Is there a gap in a qubit chain with the moves 0100 ↔ 1000 and 0111 ↔ 1011?

Each site of an infinite chain has the states |0⟩, |1⟩, and H = Σhᵢ, where hᵢ acts on 4 consecutive sites as P₁ + P₂ + P₃, with orthogonal projectors on
P₁: 2|0100⟩ − |1000⟩
P₂: 3|0111⟩ − 2|1011⟩
P₃: |1101⟩
Bound Δ, the infimum of the positive spectrum over all finite defects and domain walls between zero-energy states.

All bounds are rounded outwards (lower ones down, upper ones up).

The moves conserve the count N(1). Up to period 3, the repeating patterns on which no term acts are 0, 1 and 01.

Upper bounds. H maps a finite defect in such patterns only to other shapes and positions of it, and any positive level among these is at least Δ (z is the Bloch phase per step, tried at ±1). A search of hundreds of defects for low levels gave these examples:
- …111 00 0101… and …111 010 0101… form a closed class, which stays in place. On it 5H = [[1,−2], [−2,9]]. Here the lowest level is (5 − 2√5)/5 ≤ 0.1056.
- …111 000 0101…, …111 0100 0101… and …111 0010 0101… form a closed class, which stays in place. On it 5H = [[1,−2,0], [−2,10,−2], [0,−2,4]]. Here the lowest level is at most 0.1040, a root of 25x³ − 75x² + 46x − 4.
- …000 11010 0101…, …000 11100 0101…, …000 101100 0101… and …000 101010 0101… form a closed class, which stays in place. On it 65H = [[117,−26,0,0], [−26,58,−30,0], [0,−30,33,−26], [0,0,−26,52]]. Here the lowest level is at most 0.02631, a root of 325x⁴ − 1300x³ + 1625x² − 650x + 16.
- …000 11 000… reaches more than 1000 shapes. Keeping 3, 10, 40, 200, 1000 of them, always adding the narrowest neighbour (widths up to 4, 11, 41, 201, 1001), and minimizing ⟨H²⟩/⟨H⟩, which ignores zero modes, gives Δ ≤ 0.0203, 0.0158, 0.0158, 0.0158, 0.0158, the last at z = 1.

On 5 sites, h₁+h₂ splits the strings on which it acts into connected classes:
00100 01000 10000: [[4,−2,0], [−2,5,−2], [0,−2,1]]/5, eigenvalues 0, 3/5, 7/5
00111 01011 (and 3 more with this spectrum): [[9,−6], [−6,4]]/13, eigenvalues 0, 1
01101 (and 2 more with this spectrum): 1
01111 10111 11011: [[9,−6,0], [−6,13,−6], [0,−6,17]]/13, characteristic polynomial (x − 1)(169x² − 338x + 81), eigenvalues (13 − 2√22)/13, 1, (13 + 2√22)/13

On 7 sites, h₁+h₂+h₃+h₄ has these lowest classes:
0100100 0101000 0110000 1000100 1001000 1010000 1100000: [[8,−2,0,−2,0,0,0], [−2,5,−2,0,0,0,0], [0,−2,1,0,0,0,0], [−2,0,0,5,−2,0,0], [0,0,0,−2,5,−2,0], [0,0,0,0,−2,5,−2], [0,0,0,0,0,−2,1]]/5, eigenvalues 0, 0.0169, 0.453, 0.881, 1.12, …
0100111 0101011 1000111 1001011: [[97,−30,−26,0], [−30,20,0,0], [−26,0,58,−30], [0,0,−30,20]]/65, characteristic polynomial x(x − 1)(13x² − 26x + 4), eigenvalues 0, (13 − 3√13)/13, 1, (13 + 3√13)/13
0110100 0111000 1010100 1011000: [[117,−26,0,0], [−26,58,0,−30], [0,0,52,−26], [0,−30,−26,33]]/65, characteristic polynomial 325x⁴ − 1300x³ + 1625x² − 650x + 16, eigenvalues 0.0263, 0.772, 1.23, 1.97
1100100 1101000 1110000: [[4,−2,0], [−2,10,−2], [0,−2,1]]/5, characteristic polynomial 25x³ − 75x² + 46x − 4, eigenvalues 0.104, 0.701, 2.19
1101001 1110001 (and 1 more with this spectrum): [[9,−2], [−2,1]]/5, characteristic polynomial 5x² − 10x + 1, eigenvalues (5 − 2√5)/5, (5 + 2√5)/5

Lower bounds. Let εₘ be the least nonzero level of m consecutive terms with open ends. Terms more than 3 apart commute, so their products are ≥ 0, and ‖h‖ ≤ 1. Squaring the block and adding its translates, as Knabe did, then gives Δ ≥ (mεₘ − 3²)/(m − 3), which no length below makes positive. A semidefinite program also looks for a γ for which H² − γH splits into positive m-term pieces and positive distant products, so Δ ≥ γ.
m | largest matrix | εₘ ≥ | in the class of | unknowns in the program | γ | seconds
4 | 7 | 0.0168 | 0100100 | 53 | fails (≈ −0.90) | 0.07
5 | 12 | 0.0160 | 00100100 | 179 | fails (≈ −0.77) | 0.1
6 | 22 | 0.0157 | 000100100 | 587 | fails (≈ −0.77) | 0.3
7 | 40 | 0.00623 | 0100100111 | 1960 | fails (≈ −0.077) | 3
8 | 75 | 0.00623 | 01001001110 | 6773 | fails (≈ −0.056) | 77
9 | 140 | 0.00623 | 010010011100 | – | not run | 0.4

So Δ ≤ 0.0158, and none of these lower bounds is positive.